An entropy bound for a polygonal well

(a) A particle in the plane has H = −∇² + N² (ħ²/2m = 1), where N = max[|3y − 2x|, |−3x − 3y|]. Enclose its lowest energy E₀.
(b) As in (a), with N = max[|y − 4x|, |−3x − 3y|, |2x − 3y|].
(c) As in (a), with N = max[|y − 6x|, |−3x − 3y|, |2x − 3y|].

Bounds are rounded outwards (lower ones down, upper ones up). Percentage gaps come from the rounded numbers as printed.

(a) Cut the polygon N ≤ 1 into triangles from the origin, which come in opposite pairs. Half of the polygon's sides are
  3y − 2x = 1 from (0, 1/3) to (−2/5, 1/15): area 1/15, |∇N|² = 13
  −3x − 3y = 1 from (−2/5, 1/15) to (0, −1/3): area 1/15, |∇N|² = 18
So its area is A = 2(1/15 + 1/15) = 4/15, and |∇N|² has the mean μ = 2(13/15 + 6/5)/(4/15) = 31/2.

The logarithmic Sobolev inequality and Gibbs's principle give βE₀ ≥ 2 + ln(πβ/Z) for every β > 0, where Z = ∫exp(−βN²) = A/β. The best β makes the right side 2. The logarithmic Sobolev bound is E₀ ≥ 2√(π/A) = 2√(15π/4) = √15·√π > 6.86.

A maximum exceeds an average, so N² ≥ (1/2)(3y − 2x)² + (1/2)(−3x − 3y)² = 13x²/2 + 3xy + 9y². With that oscillator's matrix M, E₀ ≥ √(tr M + 2√det M) = √(31/2 + 2√(225/4)) = √122/2 > 5.52, which is worse.

The state exp(−aN²/2) has the energy μa + 1/a. The best width of the trial state gives E₀ ≤ 2√μ = 2√(31/2) = √62 < 7.88.

So 6.86 ≤ E₀ ≤ 7.88, a gap of 13% of the upper bound. A grid gives about 7.03 (uncertified).

(b) Half of the polygon's sides are
  y − 4x = 1 from (−1/5, 1/5) to (−4/15, −1/15): area 1/30, |∇N|² = 17
  −3x − 3y = 1 from (−4/15, −1/15) to (0, −1/3): area 2/45, |∇N|² = 18
  2x − 3y = 1 from (0, −1/3) to (1/5, −1/5): area 1/30, |∇N|² = 13
So its area is A = 2(1/30 + 2/45 + 1/30) = 2/9, and |∇N|² has the mean μ = 2(17/30 + 4/5 + 13/30)/(2/9) = 81/5.

The logarithmic Sobolev bound is E₀ ≥ 2√(π/A) = 2√(9π/2) = 3√2·√π > 7.51.

A maximum exceeds an average, so N² ≥ (1/2)(y − 4x)² + (1/2)(−3x − 3y)² = 25x²/2 + 5xy + 5y². With that oscillator's matrix M, E₀ ≥ √(tr M + 2√det M) = √(35/2 + 2√(225/4)) = √130/2 > 5.70, which is worse.

The best width of the trial state gives E₀ ≤ 2√μ = 2√(81/5) = 18√5/5 < 8.05.

So 7.51 ≤ E₀ ≤ 8.05, a gap of 6.7% of the upper bound. A grid gives about 7.60 (uncertified).

(c) Half of the polygon's sides are
  y − 6x = 1 from (−1/8, 1/4) to (−4/21, −1/7): area 11/336, |∇N|² = 37
  −3x − 3y = 1 from (−4/21, −1/7) to (0, −1/3): area 2/63, |∇N|² = 18
  2x − 3y = 1 from (0, −1/3) to (1/8, −1/4): area 1/48, |∇N|² = 13
So its area is A = 2(11/336 + 2/63 + 1/48) = 43/252, and |∇N|² has the mean μ = 2(407/336 + 4/7 + 13/48)/(43/252) = 1035/43.

The logarithmic Sobolev bound is E₀ ≥ 2√(π/A) = 2√(252π/43) = 12√301·√π/43 > 8.58.

A maximum exceeds an average, so N² ≥ (2/3)(y − 6x)² + (1/3)(−3x − 3y)² = 27x² − 2xy + 11y²/3. With that oscillator's matrix M, E₀ ≥ √(tr M + 2√det M) = √(92/3 + 2√98) = √(92/3 + 14√2) > 7.10, which is worse.

The best width of the trial state gives E₀ ≤ 2√μ = 2√(1035/43) = 6√4945/43 < 9.82.

So 8.58 ≤ E₀ ≤ 9.82, a gap of 13% of the upper bound. A grid gives about 9.01 (uncertified).